Bound states of a network with four attractive vertices and two leads

The wires are AC, AD, BF, CE, DE of length 1; AB, BC, DF, EF of length 2. Half-infinite leads start at C and F. A continuous ψ has the energy ∫ψ′² + Σαψ(vertex)², with α = −1 at B, C, D and F; α = 0 at A and E. Count the levels λ = −κ² below the continuum, and bound them.

Bounds on λ and κ are rounded outwards (lower ones down, upper ones up), and for the supersolution κ coth κℓ is rounded down and κ/sinh κℓ up. Percentages and factors come from the printed bounds, and are rounded up.

For given vertex values, named after the vertices, the least energy is approached with ψ linear on the wires and nearly constant on the leads:

5A²/2 + B² + 3C²/2 + 3D²/2 + 5E²/2 + F² − AB − 2AC − 2AD − BC − 2BF − 2CE − 2DE − DF − EF
= (5/2)(A − B/5 − 2C/5 − 2D/5)² + (9/10)(B − 7C/9 − 2D/9 − 10F/9)² + (5/9)(C − D − 9E/5 − 7F/5)² + (1/2)(D − 4E − 3F)² − (73/10)(E + 79F/73)² + (208/73)F².

With one negative square, there is exactly one negative level.

Cutting every wire at its midpoint lowers all levels, and forcing ψ = 0 at a vertex's neighbours raises the lowest. Either way, each attractive vertex is left at the centre of a star, whose κ solves one equation.

vertex | cut star | pinned star
B | κ[tanh(κ/2) + 2 tanh(κ)] = 1, κ ≤ 0.67 | unbound: Σ1/ℓ = 2 ≥ 1
C | κ[1 + 2 tanh(κ/2) + tanh(κ)] = 1, κ ≤ 0.509 | unbound: Σ1/ℓ = 5/2 ≥ 1
D | κ[2 tanh(κ/2) + tanh(κ)] = 1, κ ≤ 0.745 | unbound: Σ1/ℓ = 5/2 ≥ 1
F | κ[1 + tanh(κ/2) + 2 tanh(κ)] = 1, κ ≤ 0.474 | unbound: Σ1/ℓ = 2 ≥ 1

So λ₁ ≥ −0.556. No pinned star binds, though the network does.

For given vertex values, the least energy plus κ²∫ψ² is a quadratic form. Its matrix Q has the diagonal α + κ×(leads) + Σκ coth κℓ and the off-diagonals −κ/sinh κℓ. At κ = 0.52, (κ coth κℓ, κ/sinh κℓ) is (1.088, 0.957) for ℓ = 1; (0.668, 0.421) for ℓ = 2. Rounded down and applied to (82, 115, 86, 106, 79, 97), Q gives

A: 2.844×82 − 0.421×115 − 0.957×(86 + 106) = 1.049
B: 1.424×115 − 0.421×(82 + 86) − 0.957×97 = 0.203
C: 2.364×86 − 0.957×(82 + 79) − 0.421×115 = 0.812
D: 1.844×106 − 0.957×(82 + 79) − 0.421×97 = 0.55
E: 2.844×79 − 0.957×(86 + 106) − 0.421×97 = 0.095
F: 1.944×97 − 0.957×115 − 0.421×(106 + 79) = 0.628

Such a positive vector with no negative row (a supersolution) makes Q positive semidefinite, so λ₁ ≥ −0.2704. In general Q has one negative pivot for each level below −κ². Take the pivots from A to F.

At κ = 0.516 they are 2.84, 1.36, 1.80, 1.42, 1.39, 0.0013, and at 0.515 the negative one is F's −0.012, so −0.2663 ≤ λ₁ ≤ −0.2652.

Against that upper bound, κ² of the deepest cut star overstates the binding energy by at most a factor of 2.1, and the supersolution, with κ set just above the numerical ground state's, overstates it by at most 2.0%.

With R the inverse of the zero-energy form's matrix, changing one α by −1/Rᵥᵥ makes that form singular, and a level passes through zero.

vertex | α | Rᵥᵥ | the count becomes
A | 0 | 57/208 | 2 for α < −208/57 ≈ −3.65
B | −1 | 73/208 | 2 for α < −281/73 ≈ −3.85
C | −1 | 89/208 | 2 for α < −297/89 ≈ −3.34
D | −1 | 89/208 | 2 for α < −297/89 ≈ −3.34
E | 0 | 57/208 | 2 for α < −208/57 ≈ −3.65
F | −1 | 73/208 | 2 for α < −281/73 ≈ −3.85